Random pinning in a harmonic breathing pyrochlore lattice: the zero-point energy

Atoms of mass 1 on the infinite breathing pyrochlore lattice (up and down tetrahedra share corners) have one displacement x each. A site has 3 up bonds and 3 down bonds. A bond costs ½K(x_i − x_j)², with K = 1 (up) and 3 (down), and each site has a tether 2x². Independently, with probability 1/4, each tether is removed.
Bound the quantum ground-state energy per atom, e, with ħ = 1.

Bounds and ranges, including those in percent, are rounded outwards (lower ends down, upper ends up). Gaps and other percentages come from the printed bounds.

Let ξ = 1 or 0 be the factor on a tether's stiffness, so that ξ_k = ⟨ξᵏ⟩ = 3/4 for every k ≥ 1. With D the force-constant matrix in mass-weighted coordinates, e = ½ tr √D per atom. This is 1.961317 to 1.961318 if every ξ = 1, and 1.658845 to 1.658878 if every ξ = 0. It is jointly concave in the ξ's and, as a trace norm, jointly convex in their square roots. By Jensen's inequality, the uniform crystal with ξ = 3/4 gives e ≤ 1.8926, and that with ξ = 9/16 = ⟨√ξ⟩² gives e ≥ 1.8385. Raising one ξ lowers D^(−1/2), and with it the slope of e in any other, so e is also concave in the probability. Two pure domains thus give e ≥ 3/4 × 1.961317 + 1/4 × 1.658845 ≥ 1.8856.

At most μ₀ = 1 mode per atom can have ω > 0. The moments μ_k = tr Dᵏ per atom are sums over closed walks on the atoms. Staying has the weight (12 + 4ξ)/m, and stepping along a bond −K/m. Using one tether j times brings a factor ξ_j:
μ₁ = 12 + 4ξ₁ = 15
μ₂ = 174 + 96ξ₁ + 16ξ₂ = 258
μ₃ = 2640 + 2088ξ₁ + 576ξ₂ + 64ξ₃ = 4686
μ₄ = 40638 + 42240ξ₁ + 15744ξ₂ + 960ξ₁² + 3072ξ₃ + 256ξ₄ = 87162

Now 2e sums ω over the modes, and μ_k sums ω²ᵏ. By Hölder's inequality, e ≤ ½√(μ₀μ₁) ≤ 1.9365 and e ≥ ½√(μ₁³/μ₂) ≥ 1.8084. Polynomials that are nonnegative for ω ≥ 0 and have no odd power beyond ω, summed over the modes, do better:
(ω − 3)²(ω − 4)²(ω² + 14ω + 61) = ω⁶ − 62ω⁴ + 2245ω² − 8232ω + 8784 ≥ 0, so 16464e ≤ 8784μ₀ + 2245μ₁ − 62μ₂ + μ₃, or e ≤ 1.8920.
ω(ω − 3)²(ω − 4)²(61ω³ + 854ω² + 4309ω + 8232) = 61ω⁸ − 3194ω⁶ + 64621ω⁴ − 762480ω² + 1185408ω ≥ 0, so 2370816e ≥ 762480μ₁ − 64621μ₂ + 3194μ₃ − 61μ₄, or e ≥ 1.8623.

Such polynomials with n double roots need the moments up to μ_2n, and the best roots are Gauss nodes. The moments are exact, from an expansion in the fluctuations of ξ with the listed number of terms.
n | μ_2n/μ_(2n−1) | terms | e ≥ | e ≤ | gap/upper bound | seconds from n − 1 to n
2 | 18.6 | 38 | 1.8764 | 1.8896 | 0.70% | 0.004
3 | 19.0 | 164 | 1.88626 | 1.88792 | 0.088% | 0.004
4 | 19.2 | 638 | 1.88731 | 1.88771 | 0.021% | 0.008
5 | 19.4 | 2468 | 1.887617 | 1.887678 | 0.0032% | 0.02
6 | 19.5 | 9433 | 1.887655 | 1.887673 | 0.00095% | 0.07
7 | 19.6 | 35626 | 1.887669 | 1.887673 | 0.00021% | 0.3
In all, 1.887669 ≤ e ≤ 1.887673.

The random mixture lies 0.103% to 0.105% above two pure domains. At other probabilities, with n = 9:
probability | μ₁ | μ₂ | e ≥ | e ≤ | excess over domains
0.1 | 15.6 | 274.8 | 1.931978 | 1.931979 | 0.046% to 0.048%
0.5 | 14 | 230 | 1.812930 | 1.812933 | 0.156% to 0.158%
0.75 | 13 | 202 | 1.736818 | 1.736838 | 0.134% to 0.137%
0.9 | 12.4 | 185.2 | 1.690283 | 1.690352 | 0.068% to 0.075%